The transverse-field Ising model on a 10-site fragment of the face-centred cubic lattice, at Γ = 1

With Pauli matrices on 10 sites, H = C − Γ Σ Xᵢ and C = Σ J ZᵢZⱼ over 15 bonds:
J = 1 on 1–3, 1–4, 2–3, 3–4, 3–6, 3–7, 4–5, 4–7, 4–8, 5–8, 6–7, 7–8, 7–10, 8–9, 8–10
Bound the lowest energy E₀.

Bounds are rounded outwards (lower ones down, upper ones up), and the values g(b) are rounded down before they are summed. Errors come from the printed bounds.

C is least, −7, in 32 configurations, such as {1,3,5,7,8} down, which frustrates 1–3, 3–7, 5–8, 7–8. So −7 − 10×1 = −17 ≤ E₀ ≤ −10, the energy with every X = 1. Give each site half of its bonds' energy, of size at most ½Σ|J|. Xᵢ anticommutes with that, so E₀ ≥ −2×√(1² + 0.5²) − 4×√(1² + 1²) − 4×√(1² + 2.5²) ≥ −18.664. That ignores frustration. Sharing out only 0.3C, and bounding the rest by C's minimum, E₀ ≥ −0.7×7 − 2×√(1² + 0.15²) − 4×√(1² + 0.3²) − 4×√(1² + 0.75²) ≥ −16.099.

No off-diagonal element is positive, so E₀ ≥ min Hψ/ψ over configurations, for any ψ > 0 (Barta). Take ψ = r^(C/2) with r = 0.734. If flipping site i raises C by 2bᵢ, then Hψ/ψ = Σ g(bᵢ) with g(b) = −b/2 − 0.734ᵇ, which is at least −2.714 at b = 5, −1.896 at 3, −1.539 at 2, −1.234 at 1, −1 at 0, −0.863 at −1, −0.857 at −2, −1.029 at −3, −2.194 at −5. The worst configuration at each value of C:
C | configurations | down spins of the worst | Hψ/ψ
−7 | 32 | {1,3,5,7,8} | g(5) + 2g(2) + 5g(1) + 2g(0) ≥ −13.962
−5 | 114 | {3,8} | 2g(5) + 2g(1) + 4g(0) + 2g(−1) ≥ −13.622
−3 | 196 | {1,3,5,6,7,8} | g(5) + g(2) + 3g(1) + 2g(0) + 2g(−1) + g(−2) ≥ −12.538
−1 | 218 | {2,4,6} | g(5) + g(2) + 2g(1) + 2g(0) + 2g(−1) + g(−2) + g(−3) ≥ −12.333
1 | 176 | {3,5} | g(5) + g(2) + g(1) + 2g(0) + 2g(−1) + g(−2) + 2g(−3) ≥ −12.128
3 | 132 | {1,3,4,5,7,8} | 2g(2) + 2g(1) + 3g(−1) + 2g(−2) + g(−5) ≥ −12.043
5 | 88 | {3} | g(5) + g(1) + 2g(0) + g(−1) + 2g(−2) + 2g(−3) + g(−5) ≥ −12.777
7 | 36 | {1,3…8} | g(2) + 2g(1) + g(−1) + 3g(−2) + 2g(−3) + g(−5) ≥ −11.693
9 | 16 | {1,2} | g(2) + g(1) + 2g(−1) + 3g(−2) + g(−3) + 2g(−5) ≥ −12.487
11 | 10 | {2,9} | 2g(1) + 4g(−2) + 2g(−3) + 2g(−5) ≥ −12.342
13 | 4 | {2} | g(1) + g(−1) + 4g(−2) + g(−3) + 3g(−5) ≥ −13.136
15 | 2 | {} | 2g(−1) + 4g(−2) + 4g(−5) ≥ −13.93
So Barta's bound is E₀ ≥ −13.962.

The eigenvector certifies −12.59680 ≤ E₀ ≤ −12.59679. It has mean X ≈ 0.81, and weight ≈ 0.32 on the 32 minima of C. Optimized Barta and Rayleigh bounds, with sizes counted after symmetry, and errors from that upper end relative to the 2.59679 that it gains below −10:
  log ψ ∝ C (1 parameter): −13.959 (52%) and −12.502 (3.7%)
  a weight per bond (5 parameters): −13.496 (35%) and −12.527 (2.7%)
  + ZᵢZⱼ at distance 2 (12 parameters): −12.907 (12%) and −12.5899 (0.27%)
  + all ZᵢZⱼ (16 parameters): −12.856 (10%) and −12.5922 (0.18%)
  + any function of each bᵢ (22 parameters, 0.1 s): −12.686 (3.4%) and −12.5958 (0.038%)
Minimizing ⟨H⟩ subject only to ⟨O†O⟩ ≥ 0 needs no enumeration. It gives −12.978 (15%; 52 moments) with O spanned by 1 and single Paulis, −12.978 (15%; 102 moments) with bond ZZ too and −12.608 (0.43%; 543 moments, 0.4 s) with all bond strings.

The two simple lower bounds at other fields, each retuned, with wC shared out among the sites and the rest bounded by C's minimum:
Γ | w | anticommutation ≥ | r | Barta ≥ | E₀ ≤
0.25 | 0.05 | −9.30 | 0.554 | −8.36 | −7.76
3 | 0.85 | −34.29 | 0.869 | −32.10 | −31.06
10 | 1 | −101.46 | 0.9534 | −100.81 | −100.35